Which empty orbitals to use in a restricted T2′ condition

Example 1: the molecule CH₅BSi (SMILES B=C[SiH3]), in 6-31G

The molecule CH₅BSi (SMILES B=C[SiH3]). Its nuclei are fixed at these points, in Å:
B −0.292 −1.901 0
C 0.54 −0.802 0
Si −0.11 0.967 0
H4 −1.047 −2.765 0
H5 1.619 −0.803 0
H6 0.382 1.674 1.191
H7 −1.575 0.989 0
H8 0.382 1.674 −1.191
We keep 16 electrons in 34 localized RHF/6-31G orbitals, and freeze 14 core electrons. Filled in Hartree–Fock: 1 = σ(B–C), 2 = πz(B–C), 3 = σ(B–H4), 4 = σ(C–Si), 5 = σ(C–H5), 6 = σ(Si–H6), 7 = σ(Si–H7), 8 = σ(Si–H8). Empty: 9 = p(B), 10 = σ*(B–C), 11 = πz*(B–C), 12 = σ*(B–H4), 13 = σ*(C–Si), 14 = σ*(C–H5), 15 = σ*(Si–H6), 16 = σ*(Si–H7), 17 = σ*(Si–H8). Outer (empty, and beyond the valence shells): 18–21 = s, px, py, pz on B; 22–25 = s, px, py, pz on C; 26–29 = s, px, py, pz on Si; 30 = s on H4; 31 = s on H5; 32 = s on H6; 33 = s on H7; 34 = s on H8.

H is the Hamiltonian in these orbitals, defined by its integrals rounded to doubles, and E₀ is its lowest singlet energy, in this finite basis and not the continuum. Energies are in millihartree, measured from the Hartree–Fock energy, rounded to −354.24128 hartree. Hartree–Fock means the solution that our iterations reach, which need not be the lowest. Bounds are proved, rounding errors included, and other numbers are only computed. The bounds are rounded outwards, and the windows between them come from the printed numbers. A solve can stop short of its optimum, usually by under 0.1 millihartree, so two solves of the same program can differ slightly.

A lower bound L comes from a semidefinite program that writes H − L as a sum of squares, plus terms that vanish at this electron number and spin. The P, Q and G conditions supply the squares O†O in which O is a sum of terms a_p a_q (P), of terms a†_p a†_q (Q), or of terms a†_p a_q and a constant (G). The T2′ condition supplies (C + u)†(C + u) + (C + v)(C + v)†, whose three-body parts cancel. Here C is a sum of cubic terms a†_p a_q a_r, and u and v are sums of single annihilators. We use the doublet part of T2′, in which C has spin ½ and is a sum of terms E_pq a_r, where E_pq = a†_p↑ a_q↑ + a†_p↓ a_q↓. The dual program minimizes the energy over one- and two-electron density matrices that give the vanishing terms a zero mean and no allowed square a negative one. No real state need have these relaxed density matrices. A square's mean is a quadratic form in its coefficients, so each condition says that this form's matrix has no negative eigenvalue. To write it, we normal-order the terms with respect to Hartree–Fock, and count distinct products of spin-orbital operators as orthonormal.

An upper bound comes from a trial state, for which we try two or more choices of orbitals and starting point, suggested by a rough solve with T2′, and keep the most promising. Apart from the bound, we compute the state's second-order perturbation correction, from a random sample of its terms if there are too many to sum.

A selected-CI trial state of about 1 million determinants in localized orbitals gives E₀ ≤ −233.5, and second-order perturbation theory would lower its energy by 3.2. P, Q and G give E₀ ≥ −316.6, so the window between the bounds is 83.1 wide.

The whole T2′ matrix has rows for 34³ = 39304 index triples pqr. To keep it small, we allow only the triples with all three indices among the 8 occupied orbitals and k of the 26 empty ones, with any u and v. Rotating the empty orbitals among themselves changes neither E₀ nor the bound from P, Q and G, but it does change this restricted bound. So we compare several ways to choose and order them. For each we list the first few by their main components, with their Fock energies and their occupations in the trial state, which has 0.299 electrons in all the empty orbitals. Then for each k we give the share of those electrons that the k orbitals hold, from their unrounded occupations, and the lowest and fifth-lowest eigenvalues of the restricted matrix at the relaxed density matrices of P, Q and G. These are in thousandths. A negative eigenvalue is a violation, and any above −0.05 is shown as 0.

Canonical orbitals diagonalize the spin-averaged Fock matrix, lowest first.
number | main components | Fock energy | occupation
1 | 0.92 p(B) | 100 | 0.021
2 | 0.67 σ*(C–Si) + 0.53 outer py(Si) | 162 | 0.013
3 | 0.87 πz*(B–C) + 0.26 σ*(Si–H8) − 0.26 σ*(Si–H6) | 165 | 0.055
4 | 0.63 σ*(Si–H7) − 0.58 outer px(Si) − 0.27 σ*(Si–H8) | 202 | 0.012
5 | 0.61 outer pz(Si) + 0.46 σ*(Si–H6) − 0.46 σ*(Si–H8) | 220 | 0.018
6 | 0.52 σ*(B–H4) + 0.39 outer s(Si) + 0.38 σ*(B–C) | 271 | 0.015
7 | 0.48 σ*(Si–H7) − 0.47 σ*(C–H5) + 0.34 outer s(H5) | 300 | 0.016
8 | 0.40 σ*(Si–H8) + 0.40 σ*(Si–H6) − 0.36 outer s(Si) | 313 | 0.015
9 | 0.70 outer s(Si) − 0.32 σ*(B–H4) + 0.28 σ*(Si–H6) | 369 | 0.012
Restricted to the first k of these:
k | triples | share of the electrons | lowest eigenvalue | fifth | E₀ ≥ | gain
5 | 2197 | 40% | −13.7 | −8.8 | −312.8 | 3.8
9 | 4913 | 59% | −19.6 | −15.2 | −302.9 | 13.7
13 | 9261 | 71% | −27.6 | −21.8 | −289.3 | 27.3
16 | 13824 | 77% | −31.9 | −25.6 | −281.9 | 34.7
22 | 27000 | 92% | −42.4 | −31.9 | −258.4 | 58.2

Localized orbitals are those listed above, valence before outer, and then by falling occupation in the trial state.
number | main components | Fock energy | occupation
1 | πz*(B–C) | 252 | 0.070
2 | σ*(C–Si) | 383 | 0.025
3 | σ*(Si–H6) | 441 | 0.024
4 | σ*(Si–H8) | 441 | 0.024
5 | σ*(Si–H7) | 433 | 0.024
6 | p(B) | 174 | 0.022
7 | σ*(C–H5) | 673 | 0.021
8 | σ*(B–C) | 918 | 0.020
9 | σ*(B–H4) | 730 | 0.018
Restricted to the first k of these:
k | triples | share of the electrons | lowest eigenvalue | fifth | E₀ ≥ | gain
5 | 2197 | 56% | −23.1 | −19.9 | −304.0 | 12.6
9 | 4913 | 83% | −33.6 | −26.2 | −283.9 | 32.7
13 | 9261 | 89% | −37.5 | −28.3 | −272.5 | 44.1
16 | 13824 | 92% | −40.6 | −30.6 | −264.0 | 52.6
22 | 27000 | 98% | −44.0 | −33.8 | −253.0 | 63.6

Bare-core orbitals diagonalize the one-electron Hamiltonian in the field of just the nuclei and any frozen core, lowest first.
number | main components | Fock energy | occupation
1 | 0.88 σ*(C–Si) | 644 | 0.026
2 | 0.88 πz*(B–C) + 0.42 outer pz(C) | 541 | 0.057
3 | 0.88 σ*(B–C) + 0.29 σ*(C–H5) | 946 | 0.019
4 | 0.78 p(B) + 0.36 σ*(B–C) | 441 | 0.021
5 | 0.82 σ*(C–H5) + 0.37 p(B) | 645 | 0.022
6 | 0.48 σ*(Si–H7) − 0.46 outer px(C) + 0.31 outer s(C) | 618 | 0.014
7 | 0.60 outer pz(C) − 0.43 σ*(Si–H8) + 0.43 σ*(Si–H6) | 530 | 0.022
8 | 0.46 σ*(Si–H7) − 0.42 outer py(C) − 0.42 outer s(C) | 722 | 0.008
9 | 0.53 outer pz(C) − 0.50 σ*(Si–H6) + 0.50 σ*(Si–H8) | 558 | 0.014
Restricted to the first k of these:
k | triples | share of the electrons | lowest eigenvalue | fifth | E₀ ≥ | gain
5 | 2197 | 49% | −20.5 | −14.5 | −304.0 | 12.6
9 | 4913 | 68% | −30.5 | −21.8 | −287.3 | 29.3
13 | 9261 | 86% | −36.9 | −28.0 | −267.0 | 49.6
16 | 13824 | 91% | −40.9 | −30.9 | −258.7 | 57.9
22 | 27000 | 98% | −46.2 | −35.3 | −244.3 | 72.3

MP2 natural orbitals diagonalize the density matrix of MP2's double excitations, most occupied first.
number | main components | Fock energy | occupation
1 | 0.99 πz*(B–C) | 306 | 0.069
2 | 0.81 σ*(C–Si) + 0.34 p(B) − 0.25 σ*(Si–H7) | 525 | 0.028
3 | 0.82 σ*(B–C) + 0.38 σ*(B–H4) − 0.28 σ*(C–Si) | 625 | 0.026
4 | 0.63 p(B) − 0.37 σ*(C–H5) + 0.33 σ*(Si–H6) | 428 | 0.023
5 | 0.88 σ*(C–H5) + 0.34 p(B) | 536 | 0.024
6 | 0.67 σ*(Si–H6) − 0.67 σ*(Si–H8) | 448 | 0.023
7 | 0.78 σ*(Si–H7) + 0.35 σ*(Si–H8) + 0.35 σ*(Si–H6) | 478 | 0.024
8 | 0.48 p(B) − 0.45 σ*(Si–H8) − 0.45 σ*(Si–H6) | 406 | 0.020
9 | 0.80 σ*(B–H4) − 0.37 σ*(B–C) | 831 | 0.013
Restricted to the first k of these:
k | triples | share of the electrons | lowest eigenvalue | fifth | E₀ ≥ | gain
5 | 2197 | 57% | −22.8 | −17.4 | −303.9 | 12.7
9 | 4913 | 84% | −34.6 | −25.3 | −283.5 | 33.1
13 | 9261 | 92% | −39.0 | −29.4 | −269.2 | 47.4
16 | 13824 | 96% | −41.3 | −32.0 | −260.1 | 56.5
22 | 27000 | 99% | −45.9 | −35.4 | −244.2 | 72.4

All triples give E₀ ≥ −239.5, a window of 6.0, which is a gain of 77.1. As shares of that gain:
k | share of the triples | best orbitals | worst
5 | 5.6% | MP2 natural, 16% | canonical, 4.9%
9 | 12% | MP2 natural, 43% | canonical, 18%
13 | 24% | bare-core, 64% | canonical, 35%
16 | 35% | bare-core, 75% | canonical, 45%
22 | 69% | MP2 natural, 94% | canonical, 75%

Example 2: VH₄⁻ with its V–H2, V–H3, V–H4 and V–H5 bonds stretched to 2.85 Å (singlet), in 6-31G

The definitions and methods carry over from above, with every symbol now referring to this example.

VH₄⁻, tetrahedral at the metal, with its V–H2, V–H3, V–H4 and V–H5 bonds stretched from 1.68 to 2.85 Å. Its nuclei are fixed at these points, in Å:
V 0 0 0
H2 1.645 1.645 −1.645
H3 −1.645 −1.645 −1.645
H4 1.645 −1.645 1.645
H5 −1.645 1.645 1.645
We keep 10 electrons in 26 localized RHF/6-31G orbitals, and freeze 18 core electrons. Filled in Hartree–Fock: 1 = dz²(V), 2 = σ(V–H2), 3 = σ(V–H3), 4 = σ(V–H4), 5 = σ(V–H5). Empty: 6 = dxy(V), 7 = dx²−y²(V), 8 = dyz(V), 9 = dxz(V), 10 = s(V) − s(H2) − s(H3) − s(H4) − s(H5). Outer (empty, and beyond the valence shells): 11–22 = s, px, py, pz, px′, py′, pz′, dxy, dyz, dz², dxz, dx²−y² on V; 23 = s on H2; 24 = s on H3; 25 = s on H4; 26 = s on H5.

Energies are in millihartree, measured from the Hartree–Fock energy, rounded to −944.61397 hartree.

A selected-CI trial state of about 1.8 million determinants in natural orbitals gives E₀ ≤ −259.4, and second-order perturbation theory would lower its energy by 3.3. P, Q and G give E₀ ≥ −382.4, so the window between the bounds is 123.0 wide.

The whole T2′ matrix has rows for 26³ = 17576 index triples pqr. To keep it small, we allow only the triples with all three indices among the 5 occupied orbitals and k of the 21 empty ones, with any u and v. Rotating the empty orbitals among themselves changes neither E₀ nor the bound from P, Q and G, but it does change this restricted bound. So we compare several ways to choose and order them. For each we list the first few by their main components, with their Fock energies and their occupations in the trial state, which has 3.267 electrons in all the empty orbitals.

Canonical orbitals diagonalize the spin-averaged Fock matrix, lowest first.
number | main components | Fock energy | occupation
1 | 0.97 dxy(V) | 56 | 0.526
2 | dx²−y²(V) | 166 | 0.833
3 | 0.95 [s(V) − s(H2) − s(H3) − s(H4) − s(H5)] | 179 | 0.179
4 | 0.82 dxz(V) + 0.46 outer py(V) + 0.32 outer py′(V) | 190 | 0.589
5 | 0.82 dyz(V) + 0.46 outer px(V) + 0.32 outer px′(V) | 190 | 0.473
6 | 0.79 outer pz(V) + 0.58 outer pz′(V) | 228 | 0.058
7 | 0.69 outer py(V) − 0.56 dxz(V) + 0.46 outer py′(V) | 243 | 0.258
Restricted to the first k of these:
k | triples | share of the electrons | lowest eigenvalue | fifth | E₀ ≥ | gain
2 | 343 | 42% | −66.2 | −43.0 | −380.9 | 1.5
7 | 1728 | 89% | −154.6 | −92.9 | −362.1 | 20.3
10 | 3375 | 97% | −184.2 | −119.4 | −346.8 | 35.6
15 | 8000 | 99% | −197.5 | −130.8 | −332.3 | 50.1
18 | 12167 | 99% | −199.7 | −133.4 | −325.1 | 57.3

Localized orbitals are those listed above, valence before outer, and then by falling occupation in the trial state.
number | main components | Fock energy | occupation
1 | dx²−y²(V) | 166 | 0.835
2 | dxz(V) | 213 | 0.790
3 | dyz(V) | 213 | 0.652
4 | dxy(V) | 86 | 0.510
5 | s(V) − s(H2) − s(H3) − s(H4) − s(H5) | 234 | 0.196
6 | outer pz(V) | 268 | 0.074
7 | outer py(V) | 262 | 0.063
Restricted to the first k of these:
k | triples | share of the electrons | lowest eigenvalue | fifth | E₀ ≥ | gain
2 | 343 | 50% | −51.4 | −29.5 | −381.8 | 0.6
7 | 1728 | 95% | −160.2 | −106.6 | −356.6 | 25.8
10 | 3375 | 98% | −187.2 | −122.0 | −345.4 | 37.0
15 | 8000 | 99% | −194.9 | −128.9 | −338.2 | 44.2
18 | 12167 | 100% | −199.0 | −132.6 | −330.4 | 52.0

Bare-core orbitals diagonalize the one-electron Hamiltonian in the field of just the nuclei and any frozen core, lowest first.
number | main components | Fock energy | occupation
1 | 0.96 dx²−y²(V) − 0.29 outer dx²−y²(V) | 277 | 0.793
2 | 0.95 dyz(V) − 0.29 outer dyz(V) | 332 | 0.621
3 | 0.95 dxz(V) − 0.29 outer dxz(V) | 332 | 0.749
4 | 0.91 dxy(V) − 0.34 outer dxy(V) | 198 | 0.463
5 | 0.88 [s(V) − s(H2) − s(H3) − s(H4) − s(H5)] − 0.46 outer s(V) | 192 | 0.150
6 | 0.90 outer pz(V) − 0.37 outer pz′(V) | 334 | 0.047
7 | 0.91 outer py(V) − 0.38 outer py′(V) | 310 | 0.047
Restricted to the first k of these:
k | triples | share of the electrons | lowest eigenvalue | fifth | E₀ ≥ | gain
2 | 343 | 43% | −46.7 | −28.5 | −381.9 | 0.5
7 | 1728 | 88% | −130.8 | −84.8 | −363.7 | 18.7
10 | 3375 | 91% | −146.9 | −95.3 | −352.9 | 29.5
15 | 8000 | 98% | −180.8 | −117.8 | −328.2 | 54.2
18 | 12167 | 100% | −201.1 | −134.4 | −317.7 | 64.7

The trial state's natural orbitals diagonalize its density matrix, most occupied first.
number | main components | Fock energy | occupation
1 | 0.85 dxz(V) − 0.52 dyz(V) | 213 | 0.881
2 | dx²−y²(V) | 173 | 0.838
3 | 0.85 dyz(V) + 0.52 dxz(V) | 219 | 0.577
4 | 0.98 dxy(V) | 62 | 0.531
5 | 0.98 [s(V) − s(H2) − s(H3) − s(H4) − s(H5)] | 218 | 0.195
6 | 0.90 outer pz(V) | 324 | 0.071
7 | 0.90 outer py(V) | 327 | 0.070
Restricted to the first k of these:
k | triples | share of the electrons | lowest eigenvalue | fifth | E₀ ≥ | gain
2 | 343 | 53% | −51.4 | −27.0 | −381.9 | 0.5
7 | 1728 | 97% | −166.3 | −111.3 | −355.4 | 27.0
10 | 3375 | 99% | −194.7 | −128.2 | −342.2 | 40.2
15 | 8000 | 100% | −198.9 | −131.9 | −329.7 | 52.7
18 | 12167 | 100% | −201.2 | −134.1 | −321.8 | 60.6

Excess orbitals diagonalize the relaxed density matrix of P, Q and G minus the trial state's, largest first.
number | main components | Fock energy | occupation
1 | 0.87 [s(V) − s(H2) − s(H3) − s(H4) − s(H5)] − 0.47 dxy(V) | 173 | 0.226
2 | 0.75 outer px(V) + 0.46 outer py(V) + 0.31 dyz(V) | 217 | 0.125
3 | 0.81 outer pz(V) + 0.52 dxy(V) | 177 | 0.271
4 | 0.81 outer py(V) − 0.52 outer px(V) | 258 | 0.069
5 | 0.67 dxy(V) − 0.51 outer pz(V) + 0.42 [s(V) − s(H2) − s(H3) − s(H4) − s(H5)] | 210 | 0.256
6 | 0.73 outer px′(V) + 0.59 outer py′(V) | 331 | 0.005
7 | 0.84 outer s(V) − 0.50 outer pz′(V) | 318 | 0.005
Restricted to the first k of these:
k | triples | share of the electrons | lowest eigenvalue | fifth | E₀ ≥ | gain
2 | 343 | 11% | −36.1 | −19.9 | −381.9 | 0.5
7 | 1728 | 29% | −110.8 | −66.4 | −371.1 | 11.3
10 | 3375 | 30% | −116.0 | −69.6 | −368.0 | 14.4
15 | 8000 | 31% | −119.2 | −72.3 | −364.3 | 18.1
18 | 12167 | 32% | −121.4 | −73.3 | −361.5 | 20.9

All triples give E₀ ≥ −314.5, a window of 55.1, which is a gain of 67.9. As shares of that gain:
k | share of the triples | best orbitals | worst
2 | 2.0% | canonical, 2.2% | bare-core, the trial state's natural and excess, 0.7%
7 | 9.8% | the trial state's natural, 40% | excess, 17%
10 | 19% | the trial state's natural, 59% | excess, 21%
15 | 46% | bare-core, 80% | excess, 27%
18 | 69% | bare-core, 95% | excess, 31%

Example 3: nitrous acid with its O1–N–O3 angle at 120°, in 6-31G

The definitions and methods carry over from above, with every symbol now referring to this example.

Nitrous acid (HNO₂, SMILES ON=O, with its heavy atoms numbered from the left), with its O1–N–O3 angle set to 120°. Its nuclei are fixed at these points, in Å:
O1 0.108 −1.078 0
N 0.451 0.207 0
O3 −0.394 1.051 0
H −0.866 −1.233 0
We keep 18 electrons in 26 localized RHF/6-31G orbitals, and freeze 6 core electrons. Filled in Hartree–Fock: 1 = sp(O1), 2 = pz(O1), 3 = σ(O1–N), 4 = σ(O1–H), 5 = sp(N), 6 = σ(N–O3), 7 = πz(N–O3), 8 = sp(O3), 9 = p(O3). Empty: 10 = σ*(O1–N), 11 = σ*(O1–H), 12 = σ*(N–O3), 13 = πz*(N–O3). Outer (empty, and beyond the valence shells): 14–17 = s, px, py, pz on O1; 18–21 = s, px, py, pz on N; 22–25 = s, px, py, pz on O3; 26 = s on H.

Energies are in millihartree, measured from the Hartree–Fock energy, rounded to −204.51661 hartree.

A selected-CI trial state of about 1 million determinants in localized orbitals gives E₀ ≤ −386.0, and second-order perturbation theory would lower its energy by 5.8. P, Q and G give E₀ ≥ −494.2, so the window between the bounds is 108.2 wide.

The whole T2′ matrix has rows for 26³ = 17576 index triples pqr. To keep it small, we allow only the triples with all three indices among the 9 occupied orbitals and k of the 17 empty ones, with any u and v. Rotating the empty orbitals among themselves changes neither E₀ nor the bound from P, Q and G, but it does change this restricted bound. So we compare several ways to choose and order them. For each we list the first few by their main components, with their Fock energies and their occupations in the trial state, which has 0.326 electrons in all the empty orbitals.

Canonical orbitals diagonalize the spin-averaged Fock matrix, lowest first.
number | main components | Fock energy | occupation
1 | 0.99 πz*(N–O3) | 80 | 0.107
2 | 0.84 σ*(O1–H) − 0.47 outer s(H) | 186 | 0.025
3 | 0.88 σ*(O1–N) − 0.32 σ*(N–O3) | 372 | 0.046
4 | 0.75 σ*(N–O3) + 0.39 outer py(N) − 0.29 outer px(N) | 515 | 0.022
5 | 0.86 outer px(N) + 0.36 outer py(N) | 890 | 0.013
6 | 0.94 outer pz(N) | 892 | 0.008
Restricted to the first k of these:
k | triples | share of the electrons | lowest eigenvalue | fifth | E₀ ≥ | gain
3 | 1728 | 54% | −14.5 | −9.0 | −487.7 | 6.5
5 | 2744 | 65% | −19.7 | −13.4 | −479.1 | 15.1
8 | 4913 | 75% | −25.0 | −19.1 | −460.6 | 33.6
11 | 8000 | 86% | −30.2 | −23.9 | −443.4 | 50.8
15 | 13824 | 97% | −34.4 | −28.6 | −415.3 | 78.9

Exchange orbitals diagonalize the exchange operator of the occupied orbitals that aren't frozen, largest first.
number | main components | Fock energy | occupation
1 | 0.95 πz*(N–O3) | 271 | 0.110
2 | 0.87 σ*(O1–N) − 0.42 σ*(N–O3) | 541 | 0.056
3 | 0.87 σ*(N–O3) + 0.42 σ*(O1–N) | 797 | 0.036
4 | 0.91 σ*(O1–H) + 0.29 outer px(O1) + 0.25 outer s(H) | 813 | 0.029
5 | 0.63 outer s(O1) − 0.48 outer s(O3) + 0.37 outer px(O1) | 1346 | 0.012
6 | 0.77 outer s(O3) + 0.39 outer s(O1) + 0.29 outer px(O1) | 1346 | 0.011
Restricted to the first k of these:
k | triples | share of the electrons | lowest eigenvalue | fifth | E₀ ≥ | gain
3 | 1728 | 62% | −16.9 | −12.7 | −481.9 | 12.3
5 | 2744 | 75% | −21.7 | −15.2 | −473.8 | 20.4
8 | 4913 | 86% | −25.7 | −19.8 | −454.9 | 39.3
11 | 8000 | 94% | −29.9 | −24.6 | −430.1 | 64.1
15 | 13824 | 98% | −33.8 | −28.3 | −403.8 | 90.4

MP2 natural orbitals diagonalize the density matrix of MP2's double excitations, most occupied first.
number | main components | Fock energy | occupation
1 | 0.98 πz*(N–O3) | 184 | 0.113
2 | 0.88 σ*(O1–N) − 0.34 σ*(N–O3) | 521 | 0.058
3 | 0.90 σ*(N–O3) + 0.32 σ*(O1–N) | 775 | 0.036
4 | 0.89 σ*(O1–H) + 0.33 outer px(O1) | 644 | 0.030
5 | 0.95 outer pz(O1) | 1114 | 0.014
6 | 0.63 outer py(O3) + 0.54 outer px(O3) + 0.34 outer py(N) | 1093 | 0.014
Restricted to the first k of these:
k | triples | share of the electrons | lowest eigenvalue | fifth | E₀ ≥ | gain
3 | 1728 | 63% | −17.1 | −13.9 | −482.2 | 12.0
5 | 2744 | 77% | −22.1 | −17.0 | −473.4 | 20.8
8 | 4913 | 89% | −27.8 | −22.6 | −455.8 | 38.4
11 | 8000 | 96% | −31.5 | −26.4 | −427.9 | 66.3
15 | 13824 | 99% | −35.0 | −29.3 | −402.1 | 92.1

The trial state's natural orbitals diagonalize its density matrix, most occupied first.
number | main components | Fock energy | occupation
1 | 0.99 πz*(N–O3) | 150 | 0.113
2 | 0.93 σ*(O1–N) | 465 | 0.059
3 | 0.95 σ*(N–O3) | 744 | 0.035
4 | 0.93 σ*(O1–H) − 0.26 σ*(O1–N) | 587 | 0.031
5 | 0.57 outer px(N) + 0.40 outer s(N) + 0.37 outer px(O1) | 1002 | 0.014
6 | 0.96 outer pz(O1) | 1105 | 0.014
Restricted to the first k of these:
k | triples | share of the electrons | lowest eigenvalue | fifth | E₀ ≥ | gain
3 | 1728 | 64% | −17.7 | −14.7 | −481.3 | 12.9
5 | 2744 | 78% | −23.6 | −19.1 | −471.9 | 22.3
8 | 4913 | 90% | −28.4 | −23.0 | −455.2 | 39.0
11 | 8000 | 96% | −31.9 | −26.7 | −428.7 | 65.5
15 | 13824 | 99% | −34.9 | −29.4 | −403.2 | 91.0

All triples give E₀ ≥ −395.4, a window of 9.4, which is a gain of 98.8. As shares of that gain:
k | share of the triples | best orbitals | worst
3 | 9.8% | the trial state's natural, 13% | canonical, 6.6%
5 | 16% | the trial state's natural, 23% | canonical, 15%
8 | 28% | exchange, 40% | canonical, 34%
11 | 46% | MP2 natural, 67% | canonical, 51%
15 | 79% | MP2 natural, 93% | canonical, 80%